Frustrating spins 1/2 and 3/2 on an 8-site fragment of the face-centred cubic lattice

Sites 1, 2, 4, 6 have spin s = 3/2; sites 3, 5, 7, 8 have spin s = 1/2. H = Σ J Sᵢ·Sⱼ over 14 bonds:
J = 1 on 1–3, 2–5, 3–4, 3–6, 4–5, 4–7, 5–6, 6–7, 6–8
J = x on 1–2, 1–4, 2–4, 3–5, 4–6
As x rises from 0, bound the first point x* at which the ground state's total spin changes.

Bounds are rounded outwards (lower ones down, upper ones up), and the intercepts and slopes of the states' lines are rounded up. Percentages come from the printed bounds.

Write H = A + xB. For x ≤ 0, Lieb–Mattis applies to the sublattices {1,2,4,6} and {3,5,7,8}, of spins 4×3/2 = 6 and 4×1/2 = 2, so S = 4. Let E be the lowest energy with S = 4, and F that of the other 8 sectors. Certified diagonalization (<0.1 s) gives, at x = 0:
S | multiplets | energy ≥ | slope ⟨B⟩ ≤
0 | 46 | −6.974 | −2.620
1 | 120 | −7.472 | −1.523
2 | 152 | −7.849 | 0.797
3 | 140 | −8.194 | 4.215
4 | 100 | −8.514 | 8.719
5 | 56 | −6.840 | 8.876
6 | 24 | −3.561 | 9.010
7 | 7 | 1.150 | 9.129
The one sector left out has energy ≥ 6.749.

Split B into solvable pieces, with S(…) summing spins:
  0.5 S(1,2,4)² ≥ 0.5×(1/2)×(3/2) = 0.375
  S₃·S₅ ≥ −(1/2)×(1/2 + 1) = −0.75
  S₄·S₆ ≥ −(3/2)×(3/2 + 1) = −3.75
Subtract the squares' s(s+1) terms, 1.5×3.75 = 5.625. So B ≥ 0.375 − 0.75 − 3.75 − 5.625 = −9.75. By Weyl, F ≥ −8.194 − 9.75x while E's state at x = 0 gives E ≤ −8.513 + 8.719x, so x* ≥ 0.319/18.469 ≥ 0.0172.

E and F are concave, so they lie above their chords and below their states' lines ⟨A⟩ + x⟨B⟩. The spin holds while one of E's lines is under F's chords, and has changed once one of F's lines is under E's chords. A coarse scan first finds the spin changed at x = 0.5, so start there.
x = 0.5: E ≥ −4.641 with line −5.234 + 1.188x, and F ≥ −8.539 (S = 0) with line −6.484 − 4.108x.
  −8.513 + 8.719x minus F's chord is −0.319 at 0 and 4.3855 at 0.5, so x* ≥ 0.5×0.319/4.7045 ≥ 0.033.
  S = 3's line from x = 0, −8.193 + 4.215x, minus E's chord is 0.321 at 0 and −1.4445 at 0.5, so x* ≤ 0.5×0.321/1.7655 ≤ 0.091.
x = 0.05: E ≥ −8.079 with line −8.511 + 8.662x, and F ≥ −7.984 (S = 3) with line −8.191 + 4.168x.
  [0, 0.05] is safe: at worst, at 0.05, −8.077 < −7.984.
  −8.511 + 8.662x minus F's chord is −0.0939 at 0.05 and 4.359 at 0.5, so x* ≥ 0.05 + 0.45×0.0939/4.4529 ≥ 0.059.
  −8.191 + 4.168x minus E's chord is 0.0964 at 0.05 and −1.466 at 0.5, so x* ≤ 0.05 + 0.45×0.0964/1.5624 ≤ 0.078.
x = 0.09: E ≥ −7.7333 with line −8.5079 + 8.6077x, and F ≥ −7.8178 (S = 3) with line −8.1889 + 4.1252x.
  −8.5079 + 8.6077x minus F's chord is −0.093515 at 0.05 and 0.084593 at 0.09, so x* ≥ 0.05 + 0.04×0.093515/0.178108 ≥ 0.07100.
  −8.1889 + 4.1252x minus E's chord is 0.09636 at 0.05 and −0.084332 at 0.09, so x* ≤ 0.05 + 0.04×0.09636/0.180692 ≤ 0.07134.
x = 0.0712: E ≥ −7.8954 with line −8.51 + 8.6339x, and F ≥ −7.8955 (S = 3) with line −8.1906 + 4.1459x.
  −8.51 + 8.6339x minus F's chord is −0.094305 at 0.05 and 0.00023368 at 0.0712, so x* ≥ 0.05 + 0.0212×0.094305/0.09453868 ≥ 0.07114.
  −8.1906 + 4.1459x minus E's chord is 0.095695 at 0.05 and −0.00001192 at 0.0712, so x* ≤ 0.05 + 0.0212×0.095695/0.09570692 ≤ 0.07120.

So 0.07114 ≤ x* ≤ 0.07120. The width is 0.084% of the lower end, and Weyl's bound reached 24% of that end. To first order in x, S = 3 would cross at (−8.194 + 8.514)/(8.719 − 4.215) ≈ 0.0710. Classical spins start to cant near 0.0735. Further diagonalization finds a ground state with S = 3 at x = 0.0714; S = 0 at x = 0.5, 1, 1.5, 2, 3, 5 and 10.